N-representability conditions along a potential curve: starting from two C–N σ bonds and one N–H σ bond of the molecule NN1CCNC1

We compare three geometries.
A. The molecule C₃H₉N₃ (SMILES NN1CCNC1, with its heavy atoms numbered from the left). Bond lengths in Å: C4–N5 1.46; N5–C6 1.44; N5–H13 1.02.
B. The molecule C₃H₉N₃, with its N5–H13 bond stretched from 1.02 to 1.30 Å. Bond lengths in Å: C4–N5 1.46; N5–C6 1.44.
C. The molecule C₃H₉N₃, with its N5–H13 bond stretched from 1.02 to 1.80 Å. Bond lengths in Å: C4–N5 1.46; N5–C6 1.44.

We keep 6 electrons in 6 atom-centred combinations of RHF/6-31G* orbitals, and freeze the other 42. They are 1 = sp(N5→C6), 2 = sp(C6→N5), 3 = sp(C4→N5), 4 = sp(N5→C4), 5 = sp(N5→H13), 6 = s(H13). At C, 5 = p(N5→H13).

H = Σ h_pq E_pq + ½ Σ (pq|rs)(E_pq E_rs − δ_qr E_ps), where E_pq = a_p†a_q + b_p†b_q, and a and b annihilate up and down electrons. Our bounds are for this finite model, defined by these rounded integrals, with h_pq = h_qp, (pq|rs) = (qp|rs) = (rs|pq) and all others zero. Repulsion integrals under 15 were replaced by their mean field. All energies are in millihartree. H leaves out the nuclear repulsion and the frozen electrons' energy, which change with the geometry, so only the gaps can be compared between geometries. Each integral is given at A/B/C.
h11 = −3459/−3385/−3282, h22 = −2358/−2330/−2284, h33 = −2312/−2283/−2237, h44 = −3432/−3371/−3269, h55 = −3511/−3309/−3003, h66 = −2303/−2107/−1809, h12 = −515/−519/−520, h13 = −100/−102/−99, h14 = −134/−171/−197, h15 = −125/−102/−61, h16 = −96/−24/−4, h23 = −73/−67/−68, h24 = −103/−119/−116, h25 = −82/−57/18, h26 = −71/−53/−28, h34 = −485/−496/−496, h35 = −78/−54/21, h36 = −68/−51/−27, h45 = −121/−100/−60, h46 = −89/−25/−5, h56 = −414/−205/−53
(11|11) = 937/946/952, (11|22) = 527/530/530, (11|33) = 393/391/389, (11|44) = 741/739/738, (11|55) = 748/728/703, (11|66) = 401/348/280, (22|22) = 791/790/790, (22|33) = 281/281/280, (22|44) = 399/398/396, (22|55) = 399/397/394, (22|66) = 278/255/220, (33|33) = 779/778/778, (33|44) = 517/519/519, (33|55) = 392/390/387, (33|66) = 275/252/218, (44|44) = 928/936/942, (44|55) = 746/725/700, (44|66) = 401/348/280, (55|55) = 943/850/736, (55|66) = 527/439/327, (66|66) = 798/738/647
(12|12) = 17/17/17, (14|14) = 70/69/68, (15|15) = 71/71/70, (34|34) = 16/16/16, (45|45) = 71/70/69, (56|56) = 17/0/0
(11|12) = 16/18/19, (11|13) = 22/23/24, (11|14) = 30/29/28, (11|15) = 28/19/0, (11|16) = 25/0/0, (11|35) = 17/15/0, (11|45) = −33/−29/−22, (11|46) = 22/0/0, (11|56) = −25/−28/−29, (22|12) = 28/27/27, (22|14) = 24/24/23, (22|15) = 21/0/0, (22|16) = 15/0/0, (22|25) = −16/−18/−16, (22|45) = −22/−19/−15, (33|14) = 24/24/23, (33|15) = −21/−19/−15, (33|24) = 0/15/15, (33|34) = 24/23/23, (33|35) = −15/−17/−16, (33|45) = 21/0/0, (33|46) = 15/0/0, (44|14) = 31/30/29, (44|15) = −32/−28/−21, (44|16) = 22/0/0, (44|24) = 23/24/25, (44|25) = 18/16/0, (44|34) = 0/16/17, (44|45) = 29/19/0, (44|46) = 25/0/0, (44|56) = −25/−28/−29, (55|13) = 19/18/16, (55|14) = −30/−16/0, (55|15) = 31/35/20, (55|24) = 19/19/17, (55|25) = 23/19/0, (55|35) = 22/18/0, (55|45) = 30/34/19, (55|56) = 0/0/−22, (66|14) = −21/−15/0, (66|15) = 22/25/20, (66|45) = 22/24/20, (66|46) = −15/0/0, (66|56) = 33/0/0
(15|45) = 0/0/25

We want one set of conditions that bounds the energy E of the lowest singlet well at all three geometries. Which are needed where? The variational 2-RDM (two-electron reduced density matrix) lower bound, or bootstrap, is a semidefinite program. Its unknowns are the one- and two-body moments (expectation values), and it minimizes ⟨H⟩ under conditions that the true state meets. The moments that it finds, the minimizer, need not be those of any state. They can be taken real, and averaged over spin rotations. We start with the sum rules ⟨N⟩ = 6, ⟨E_pq N⟩ = 6⟨E_pq⟩ and ⟨S²⟩ = 0, and with ⟨O†O⟩ ≥ 0 for every O that removes two electrons (the P condition), adds two (Q) or moves one (G). At each step we try further conditions, going on to larger ones, up to a limit, if none gains much. We shortlist them by their results, and from that list keep the cheapest that lowers the largest gap at least nine tenths as much as the best.

For orbital 1, say, α1 = a1†a1, β1 = b1†b1, α1′ = 1 − α1, n1 = E11, q1 = n1 − 1, S1 is its spin, and s1 projects on single occupation. Numbers are computed in floating point unless they are called proved. Proved bounds are rounded outwards. Unproved energies and gains can be off by 1 in their last digit, as we round them so that they add up. Working uses the printed numbers, an expectation value given without working uses the unrounded moments, and a 0 may be a small number rounded.

The upper bounds come from trial states. Their main configurations are given as the number of electrons in each orbital, with their weights rounded down.
At A, the lowest singlet eigenvector is at −12845.862, with 111111 18.4%, 111120 10.6%, 110211 9.3%, 201111 9.2%, 110220 4.6%, 021111 4.5%.
At B, the lowest singlet eigenvector is at −12187.787, with 111111 20.6%, 110211 10.5%, 201111 10.4%, 111120 7.9%, 021111 5.1%, 112011 4.9%.
At C, the lowest singlet eigenvector is at −11403.827, with 111111 25.4%, 110211 12.7%, 201111 12.5%, 021111 6.4%, 112011 6.1%, 200211 5.2%.

Step 1. P, Q and G leave gaps of 3.544, 4.028 and 5.600.

We look at A. We show a few of the moments, rounded, in units of 10⁻⁴. We mostly pick ones that differ a lot from the trial state's, or that a test below depends on.
moment | meaning | trial state | minimizer
S1·S2 | spin correlation of sp(N5→C6) and sp(C6→N5) | −4273 | −4324
S1·S4 | spin correlation of sp(N5→C6) and sp(N5→C4) | 108 | 141
S2·S3 | spin correlation of sp(C6→N5) and sp(C4→N5) | 108 | 141
S3·S6 | spin correlation of sp(C4→N5) and s(H13) | 107 | 139
S4·S5 | spin correlation of sp(N5→C4) and sp(N5→H13) | 107 | 140
E31 | an electron from sp(N5→C6) to sp(C4→N5) | −5 | −1
E61 | an electron from sp(N5→C6) to s(H13) | −23 | −17
Against the trial state, the minimizer changes the terms of H that move no electrons by −6.05. Among the others, it saves most on moving an electron from sp(N5→C6) to s(H13) (−0.27), then an electron from sp(N5→C6) to sp(C4→N5) (−0.24), then an electron from sp(C6→N5) to sp(N5→C4) (−0.23).

To find the numbered tests, we scan thousands of simple inequalities at the minimizer, and pick a few that it breaks, favouring short ones with a large estimated gain. For contrast, we sometimes add one that it meets.

Erdahl's T1 condition is ⟨O†O + OO†⟩ ≥ 0 for any sum O of products of three annihilators. The three-body terms cancel.
(1) This tests the amplitude for moving an electron from sp(C6→N5) to sp(N5→C4) with the T1 operators u = a1a2b3, v = b1a3a4 and w = a1b2a3, writing (u,v) for ⟨u†v + vu†⟩.
(u,u) = ⟨α1α2β3 + α1′α2′β3′⟩ = ⟨¼ + ¼ q1q2 + ¼ q1q3 + ¼ q2q3 + ⅓ S1·S2 − ⅓ S1·S3 − ⅓ S2·S3⟩ = 2500 + ¼(−4229) + ¼(100) + ¼(−101) + ⅓(−4324) − ⅓(−142) − ⅓(141) = 1.5
(v,v) = ⟨β1α3α4 + β1′α3′α4′⟩ = ⟨¼ + ¼ q1q3 + ¼ q1q4 + ¼ q3q4 − ⅓ S1·S3 − ⅓ S1·S4 + ⅓ S3·S4⟩ = 2500 + ¼(100) + ¼(−102) + ¼(−4218) − ⅓(−142) − ⅓(141) + ⅓(−4332) ≈ 1.3
(w,w) = ⟨α1β2α3 + α1′β2′α3′⟩ = ⟨¼ + ¼ q1q2 + ¼ q1q3 + ¼ q2q3 − ⅓ S1·S2 + ⅓ S1·S3 − ⅓ S2·S3⟩ = 2500 + ¼(−4229) + ¼(100) + ¼(−101) − ⅓(−4324) + ⅓(−142) − ⅓(141) = 2789.5
(u,v) = 0
(u,w) = ⟨−a2†b3†b2a3⟩ = ⟨⅔ S2·S3⟩ = ⅔(141) = 94
(v,w) = ⟨a4†b1†b2a1⟩ = ⟨⅙ E42 + ⅙ E42q1 + ⅓ E12E41⟩ = ⅙(18) + ⅙(−17) + ⅓(135) ≈ 45
For O = 20u + 10v − w, (O,O) = 400(1.5) + 100(1.3) + 2789.5 + 400(0) − 40(94) − 20(45) = −1140.5, which is impossible. The trial state gives 2596. Mixing in 1140.5/3736.5 ≈ 31% of the trial state would repair it, so alone it can close at most that much of the gap.

We look at B.
moment | meaning | trial state | minimizer
S2·S6 | spin correlation of sp(C6→N5) and s(H13) | 136 | 195
S3·S4 | spin correlation of sp(C4→N5) and sp(N5→C4) | −4258 | −4314
S3·S6 | spin correlation of sp(C4→N5) and s(H13) | 137 | 196
S4·S5 | spin correlation of sp(N5→C4) and sp(N5→H13) | 141 | 199
E41² | a pair from sp(N5→C6) to sp(N5→C4) | −54 | −97
Against the trial state, the minimizer changes the terms of H that move no electrons by −7.45. Among the others, it saves most on moving a pair from sp(N5→C6) to sp(N5→C4) (−0.30), then an electron from sp(C6→N5) to sp(N5→C4) (−0.23), then an electron from sp(N5→C6) to sp(C4→N5) (−0.21).

(2) The spin of sp(C4→N5) can couple to sp(N5→C4) only while that holds one electron, and S3·S4 is −¾ in a singlet and ¼ in a triplet. So S3·S4 ≥ −¾ s4.
⟨¾ s4 + S3·S4⟩ = ¾(5760) + (−4314) = 6, so it holds. The trial state gives 17.1.

(3) This tests the amplitude for moving an electron from sp(N5→C4) to s(H13) with the T1 operators u = a3a4b5, v = b3a5a6 and w = a3b4a5.
(u,u) = ⟨α3α4β5 + α3′α4′β5′⟩ = ⟨¼ + ¼ q3q4 + ¼ q3q5 + ¼ q4q5 + ⅓ S3·S4 − ⅓ S3·S5 − ⅓ S4·S5⟩ = 4
(v,v) = ⟨β3α5α6 + β3′α5′α6′⟩ = ⟨¼ + ¼ q3q5 + ¼ q3q6 + ¼ q5q6 − ⅓ S3·S5 − ⅓ S3·S6 + ⅓ S5·S6⟩ = 8
(w,w) = ⟨α3β4α5 + α3′β4′α5′⟩ = ⟨¼ + ¼ q3q4 + ¼ q3q5 + ¼ q4q5 − ⅓ S3·S4 + ⅓ S3·S5 − ⅓ S4·S5⟩ = 2746
(u,v) = 0
(u,w) = ⟨−a4†b5†b4a5⟩ = ⟨⅔ S4·S5⟩ = 132
(v,w) = ⟨a6†b3†b4a3⟩ = ⟨⅙ E64 + ⅙ E64q3 + ⅓ E34E63⟩ = −110
For O = 16u − 10v − w, (O,O) = 256(4) + 100(8) + 2746 − 320(0) − 32(132) + 20(−110) = −1854, which is impossible. The trial state gives 2022.

We look at C.
moment | meaning | trial state | minimizer
S1·S5 | spin correlation of sp(N5→C6) and p(N5→H13) | 194 | 278
S2·S6 | spin correlation of sp(C6→N5) and s(H13) | 177 | 260
S3·S4 | spin correlation of sp(C4→N5) and sp(N5→C4) | −4239 | −4310
S4·S5 | spin correlation of sp(N5→C4) and p(N5→H13) | 197 | 282
E41 | an electron from sp(N5→C6) to sp(N5→C4) | 305 | 298
Against the trial state, the minimizer changes the terms of H that move no electrons by −9.63. Among the others, it saves most on moving an electron from sp(N5→C6) to sp(N5→C4) (−0.69), then a pair from sp(N5→C6) to sp(N5→C4) (−0.24).

(4) This tests the amplitude for moving two electrons from sp(C4→N5) and p(N5→H13) to sp(N5→C4) and s(H13) with the T1 operators u = a3a4b5, v = a3b4a5 and w = a4b4a6.
(u,u) = ⟨α3α4β5 + α3′α4′β5′⟩ = ⟨¼ + ¼ q3q4 + ¼ q3q5 + ¼ q4q5 + ⅓ S3·S4 − ⅓ S3·S5 − ⅓ S4·S5⟩ = 4
(v,v) = ⟨α3β4α5 + α3′β4′α5′⟩ = ⟨¼ + ¼ q3q4 + ¼ q3q5 + ¼ q4q5 − ⅓ S3·S4 + ⅓ S3·S5 − ⅓ S4·S5⟩ = 2688
(w,w) = ⟨α4β4α6 + α4′β4′α6′⟩ = ⟨½ − ½ s4 + ½ q4q6⟩ = 2222
(u,v) = ⟨−a4†b5†b4a5⟩ = ⟨⅔ S4·S5⟩ = 188
(u,w) = ⟨a6†b4†b5a3⟩ = ⟨⅙ E43E65 + ⅓ E63E45⟩ = 83
(v,w) = ⟨a4†a6†a5a3⟩ = ⟨⅙ E43E65 − ⅙ E63E45⟩ = 2084
For O = 16u − 2v + w, (O,O) = 256(4) + 4(2688) + 2222 − 64(188) + 32(83) − 4(2084) = −3714, which is impossible. The trial state gives 2323.

T2 is like T1, but for products of a creator followed by two annihilators. T2′ extends T2 by letting each of its two squares add its own single annihilators, on any of the same orbitals, to O. Braces limit O to some orbitals. Three sets in braces give the orbitals for each of O's three factors. Doublet or quartet limits O to that spin. We can ask that a few orbitals have a positive reduced density matrix, with only the electron numbers and spins that the other orbitals can complete. Its higher moments are new unknowns, shared with any other condition on those orbitals.
A condition's cost is its number of Lagrange multipliers: one for an equation or inequality, and r(r + 1)/2 for each spin block with r rows, which makes 2034 for P, Q and G. Its gain is the rise in the bound when we add it and solve again.
To search for good orbitals for a type of condition, we estimate the gains of many choices at one geometry, solve with up to three of the most promising, and list the best at that geometry. Other candidates may just take the orbitals of a numbered test. In all we solve with 24 conditions, and list 11.
condition | cost | gain at A | gain at B | gain at C | largest gap
(1) alone | 1 | 0.033 | 0.000 | 0.000 | 5.600
T1 on {3}{5}{4,6} | 13 | 0.051 | 0.141 | 0.226 | 5.374
T1 on {4}{3,4}{5,6} | 24 | 0.195 | 0.136 | 0.342 | 5.258
quartet T2 on {3,4,5} | 45 | 0.046 | 0.074 | 0.263 | 5.337
T2′ on {5,6} | 81 | 0.000 | 0.000 | 0.002 | 5.598
density matrix of {3,4,5} | 105 | 0.268 | 0.344 | 0.501 | 5.099
T2′ on {1,3,4}†{6}{5,6} | 196 | 0.262 | 0.194 | 0.362 | 5.238
T1 on {1,2,3,4} | 220 | 0.843 | 0.368 | 0.458 | 5.142
T1 on {3,4,5,6} | 220 | 0.675 | 0.662 | 0.796 | 4.804
T2′ on {3,4}†{6}{2,5,6} | 220 | 0.210 | 0.269 | 0.438 | 5.162
quartet T2 on {1,4,5}†{1,4,5,6}{2,4,5,6} | 465 | 0.613 | 0.869 | 1.258 | 4.342
We keep quartet T2 on {1,4,5}†{1,4,5,6}{2,4,5,6}, and the gaps become 2.931, 3.159 and 4.342.

Step 2. The largest gap is at C.
moment | meaning | trial state | minimizer
S1·S6 | spin correlation of sp(N5→C6) and s(H13) | −215 | −258
S3·S4 | spin correlation of sp(C4→N5) and sp(N5→C4) | −4239 | −4290
S3·S5 | spin correlation of sp(C4→N5) and p(N5→H13) | −214 | −278
S3·S6 | spin correlation of sp(C4→N5) and s(H13) | 179 | 239
E41 | an electron from sp(N5→C6) to sp(N5→C4) | 305 | 303

(5) This tests the amplitude for moving two electrons from sp(N5→C6) and sp(C6→N5) to sp(C4→N5) and sp(N5→C4) with the T1 operators u = a1a2a5 and v = a3a4a5.
(u,u) = ⟨α1α2α5 + α1′α2′α5′⟩ = ⟨¼ + ¼ q1q2 + ¼ q1q5 + ¼ q2q5 + ⅓ S1·S2 + ⅓ S1·S5 + ⅓ S2·S5⟩ = 2500 + ¼(−4242) + ¼(−251) + ¼(211) + ⅓(−4266) + ⅓(228) + ⅓(−245) ≈ 1.8
(v,v) = ⟨α3α4α5 + α3′α4′α5′⟩ = ⟨¼ + ¼ q3q4 + ¼ q3q5 + ¼ q4q5 + ⅓ S3·S4 + ⅓ S3·S5 + ⅓ S4·S5⟩ = 2500 + ¼(−4215) + ¼(208) + ¼(−248) + ⅓(−4290) + ⅓(−278) + ⅓(253) ≈ −2.1, which is already impossible
(u,v) = ⟨a3†a4†a2a1⟩ = ⟨⅙ E31E42 − ⅙ E41E32⟩ = ⅙(125) − ⅙(87) ≈ 6.3
For O = u − v, (O,O) = 1.8 + (−2.1) − 2(6.3) = −12.9, which is impossible. The trial state gives 0.8.

(6) An odd number of electrons in sp(N5→C6), sp(C6→N5) and s(H13) leaves a net spin. With Y = q1 + q2 + q6 and T = S1 + S2 + S6, Y + 2Tz is odd, so its square is at least 1, and averaging over rotations gives 3Y² + 4T² ≥ 3.
⟨Y²⟩ = ⟨3 − s1 − s2 − s6 + 2 q1q2 + 2 q1q6 + 2 q2q6⟩ = 2195
⟨T²⟩ = ⟨¾ s1 + ¾ s2 + ¾ s6 + 2 S1·S2 + 2 S1·S6 + 2 S2·S6⟩ = 5840
⟨3Y² + 4T² − 3⟩ = 3(2195) + 4(5840) − 30000 = −55, which is impossible. The trial state gives 109. So alone it can close at most 55/164 ≈ 34% of the gap.

We solve with 31 conditions, and list 12. From a long list like this one we also drop some at random, but never the best of all at that geometry.
condition | cost | gain at A | gain at B | gain at C | largest gap
(6) alone | 1 | 0.000 | 0.000 | 0.023 | 4.319
(5) alone | 1 | 0.001 | 0.033 | 0.254 | 4.088
(6) for every choice of orbitals | 20 | 0.000 | 0.000 | 0.023 | 4.319
T1 on {5}{1,3}{2,4} | 46 | 0.033 | 0.036 | 0.322 | 4.020
density matrix of {3,4,5} | 105 | 0.176 | 0.150 | 0.219 | 4.123
T2′ on {3,4}†{5,6}{5,6} | 139 | 0.098 | 0.044 | 0.097 | 4.245
T2 on {1,3,4}†{1,4}{2,3} | 378 | 0.311 | 0.063 | 0.007 | 4.335
T2 on {3,4,6} | 423 | 0.042 | 0.059 | 0.052 | 4.290
T2′ on {3,4,5} | 606 | 0.064 | 0.054 | 0.170 | 4.172
density matrix of {1,3,4,5} | 860 | 0.902 | 0.917 | 1.385 | 2.957
T1 on {1,2,3,4,5} | 875 | 0.918 | 0.885 | 1.573 | 2.769
T2 on {3,4,5,6}†{3,4}{1,3,5} | 1200 | 0.334 | 0.330 | 0.612 | 3.730
We keep T1 on {1,2,3,4,5}, and the gaps become 2.013, 2.274 and 2.769.

Step 3. The largest gap is at C.
moment | meaning | trial state | minimizer
S3·S5 | spin correlation of sp(C4→N5) and p(N5→H13) | −214 | −254
S3·S6 | spin correlation of sp(C4→N5) and s(H13) | 179 | 216
S4·S5 | spin correlation of sp(N5→C4) and p(N5→H13) | 197 | 236
E51² | a pair from sp(N5→C6) to p(N5→H13) | −30 | −70
E54² | a pair from sp(N5→C4) to p(N5→H13) | −30 | −80

We solve with 15 conditions, and list 6.
condition | cost | gain at A | gain at B | gain at C | largest gap
T2′ on {1,2} | 81 | 0.000 | 0.000 | 0.000 | 2.769
T2 on {3,4,6} | 423 | 0.009 | 0.021 | 0.009 | 2.760
density matrix of {3,4,5,6} | 860 | 0.528 | 0.443 | 0.475 | 2.294
density matrix of {2,3,5,6} | 860 | 0.631 | 0.707 | 0.921 | 1.848
quartet T2 on {1,3,4,5,6} | 1275 | 0.467 | 0.404 | 0.423 | 2.346
T2′ on {2,5,6}†{1,2,5}{1,5,6} | 1446 | 0.222 | 0.069 | 0.027 | 2.742
We keep the density matrix of {2,3,5,6}, and the gaps become 1.382, 1.567 and 1.848.

Step 4. The largest gap is at C.
moment | meaning | trial state | minimizer
S1·S3 | spin correlation of sp(N5→C6) and sp(C4→N5) | −108 | −126
S1·S4 | spin correlation of sp(N5→C6) and sp(N5→C4) | 100 | 119
S2·S3 | spin correlation of sp(C6→N5) and sp(C4→N5) | 99 | 117
E51² | a pair from sp(N5→C6) to p(N5→H13) | −30 | −72
E54² | a pair from sp(N5→C4) to p(N5→H13) | −30 | −72

We solve with 20 conditions, and list 8.
condition | cost | gain at A | gain at B | gain at C | largest gap
T2′ on {1,2} | 81 | 0.000 | 0.000 | 0.000 | 1.848
T2 on {1,2,3} | 423 | 0.000 | 0.000 | 0.000 | 1.848
density matrix of {1,4,5,6} | 860 | 0.243 | 0.308 | 0.422 | 1.426
quartet T2 on {1,2,3,4,5} | 1275 | 0.104 | 0.130 | 0.178 | 1.670
T2 on {1,2,5,6}†{3,4}{3,4,5,6} | 1386 | 0.089 | 0.036 | 0.047 | 1.801
quartet T2 on {1,2,3,4,5,6}†{1,4,5,6}{3,4,5,6} | 1830 | 0.310 | 0.304 | 0.284 | 1.564
all of T1 | 2695 | 0.866 | 0.842 | 1.033 | 0.815
T2′ on {3,4,5,6} | 2928 | 0.091 | 0.073 | 0.073 | 1.775
We keep all of T1, and the gaps become 0.516, 0.725 and 0.815.

In one more step we find no promising test that differs much from the earlier ones. We solve with 15 conditions, but the one that we would keep lowers the largest gap by only 12%. We stop without it.

The non-parallelity error, the largest gap less the smallest, has gone from 2.056 to 0.299. For comparison, P, Q and G would leave 0.573, 0.919 and 1.228 with all of T1 at a cost of 2695, or 0.058, 0.091 and 0.114 with all of T2′ at a cost of 30201.

For the conditions that we kept, the Lagrange multipliers write H as a constant plus terms with nonnegative expectation values (a sum-of-squares certificate, too long to print). Rounding them and the trial states, checking in exact arithmetic and rounding the result outwards proves −12846.379 ≤ E(A) ≤ −12845.861, −12188.512 ≤ E(B) ≤ −12187.786 and −11404.643 ≤ E(C) ≤ −11403.827.
Evaluating the certificate in the trial state shows where the remaining gap at C is, rounded so as to add up: 0.005 in P, 0.037 in Q, 0.293 in G, 0.039 in the density matrix of {2,3,5,6} and 0.441 in all of T1. The other conditions have under 0.001 each.